Ground-state phase diagram of the hard-core lattice gas on the centred rectangular lattice

The infinite centred rectangular lattice consists of the integer points (x, y) with x + y even, with metric R² = x² + 2y². Each site has an occupation n = 0 or 1, and H = Σ V nᵢnⱼ − Σ μ nᵢ, counting each pair once, with couplings labelled by symmetry class. No two particles may form a pair of class 1 or 2.

class | R² | example | pairs per site
1 | 3 | (0,0) to (1,1) | 2
2 | 4 | (0,0) to (2,0) | 1
3 | 8 | (0,0) to (0,2) | 1
4 | 11 | (0,0) to (3,1) | 2
5 | 12 | (0,0) to (2,2) | 2

Bound the ground-state energy per site, E₀, for all real V₃, V₄, V₅ and μ.

With spatial averages θ = ⟨n⟩ and P = ⟨nᵢnⱼ⟩, the energy per site is E = −μθ + V₃P₃ + 2V₄P₄ + 2V₅P₅. An inequality that holds in every state of a small cluster can be averaged over all the cluster's symmetry images. That makes it a linear constraint on these moments in any configuration, periodic or not. Below, a, b, c, … are the values on a cluster's sites, in order, and brackets give the classes of their pairs.

On the right triangle a (0,0), b (2,0), c (0,2) [ab excluded; ac in class 3; bc in 5], the integer N = a+b−c has ⟨N⟩ = θ and ⟨N²⟩ = 3θ − 2P₃ − 2P₅, so N(N−1) ≥ 0 gives L₁ = θ − P₃ − P₅ ≥ 0.
On the triangle a (1,−1), b (0,0), c (3,1) [ab excluded; bc in 4; ac in 5], (a+b−c)(a+b−c−1) ≥ 0 gives L₂ = θ − P₄ − P₅ ≥ 0.
On (0,0), (3,1), (0,2) [ac in 3; ab, bc in 4], (a−b+c)(a−b+c−1) ≥ 0 gives L₃ = θ + P₃ − 2P₄ ≥ 0.
On a (0,0), b (2,0), c (−1,1), d (1,1), e (0,2) [ab, ac, ad, bd, cd, ce, de excluded; ae in 3; bc in 4; be in 5], N = a+b+c+d+e has ⟨N⟩ = 5θ and ⟨N²⟩ = 5θ + 2P₃ + 2P₄ + 2P₅, so (N−1)(N−2) ≥ 0 gives L₄ = 1 − 5θ + P₃ + P₄ + P₅ ≥ 0.
On a (0,0), b (2,0), c (−1,1), d (1,1), e (0,2), f (2,2) [ab, ac, ad, bd, cd, ce, de, df, ef excluded; ae, bf in 3; bc, cf in 4; af, be in 5], N = a+b+c+d+e+f has ⟨N⟩ = 6θ and ⟨N²⟩ = 6θ + 4P₃ + 4P₄ + 4P₅, so (N−1)(N−2) ≥ 0 gives L₅ = 1 − 6θ + 2P₃ + 2P₄ + 2P₅ ≥ 0.
On a (1,−1), b (0,0), c (2,0), d (−1,1), e (1,1), f (0,2), g (2,2), add these lines, whose means follow the arrows:
  −a − 2(b + c + d + e + f) → −11θ
  2bf + ae → 3P₃
  2cd → 2P₄
  2(ad + cf) → 4P₅
  af − ag → 0, in a further class 7, with R² = 19
Over 20 allowed states the least sum is −2, so L₆ = 2 − 11θ + 3P₃ + 2P₄ + 4P₅ ≥ 0.

These, with the obvious P₃ ≥ 0, P₄ ≥ 0 and P₅ ≥ 0, enclose a polytope with 7 vertices. As E is linear, its least value at a vertex bounds E₀ from below.

vertex | k with Lₖ = 0 | θ | P₃ | P₄ | P₅ | E
I | 1, 2, 3 | 0 | 0 | 0 | 0 | 0
II | 1, 2, 3, 4, 6 | 1/3 | 1/3 | 1/3 | 0 | (V₃ + 2V₄ − μ)/3
III | 1, 4, 5, 6 | 1/4 | 1/4 | 0 | 0 | (V₃ − μ)/4
IV | 2, 3, 4, 5, 6 | 1/4 | 0 | 1/8 | 1/8 | (V₄ + V₅ − μ)/4
V | 1, 2, 4, 5 | 1/4 | 0 | 0 | 1/4 | (2V₅ − μ)/4
VI | 3, 5, 6 | 1/5 | 0 | 1/10 | 0 | (V₄ − μ)/5
VII | 5 | 1/6 | 0 | 0 | 0 | −μ/6

Periodic structures realize these:
I: the empty lattice.
II: particles only where x ≡ 0 mod 3 (3-site cell).
III: particles only where x ≡ 0 mod 4 (4-site cell).
IV: particles only where 3x − y ≡ 0 mod 8 (4-site cell).
V: particles only at (0,0), with periods (2,2), (2,−2) (4-site cell).
VI: particles only where 2x + y ≡ 0 mod 5 (5-site cell).
VII: particles only where 3x − y ≡ 0 mod 12 (6-site cell).

As all 7 are realized, the bound is always exact. A realized vertex is a ground state wherever no adjacent vertex (in brackets) is lower, for example:
V: μ ≥ 2V₅ (I), 4V₃ + 8V₄ ≥ 6V₅ + μ (II), V₃ ≥ 2V₅ (III), V₄ ≥ V₅ (IV), μ ≥ 6V₅ (VII).
VI: μ ≥ V₄ (I), 5V₃ + 7V₄ ≥ 2μ (II), 5V₃ ≥ 4V₄ + μ (III), V₄ + 5V₅ ≥ μ (IV), μ ≥ 6V₄ (VII).
VII: μ ≥ 0 (I), 3V₃ ≥ μ (III), 6V₅ ≥ μ (V), 6V₄ ≥ μ (VI).

The last table starts from the box in which each moment has its own range, and admits the Lₖ by cluster size. It counts the region's vertices and those that a structure realizes. The searches whose results were kept took 0.1 s, with candidate clusters and inequalities already listed.

inequalities | vertices | realized | relative volume
none | 16 | 1 | 3690
up to 3 sites | 7 | 1 | 269
up to 5 sites | 7 | 5 | 1.10
up to 6 sites | 8 | 7 | 1.03
up to 7 sites | 7 | 7 | 1.00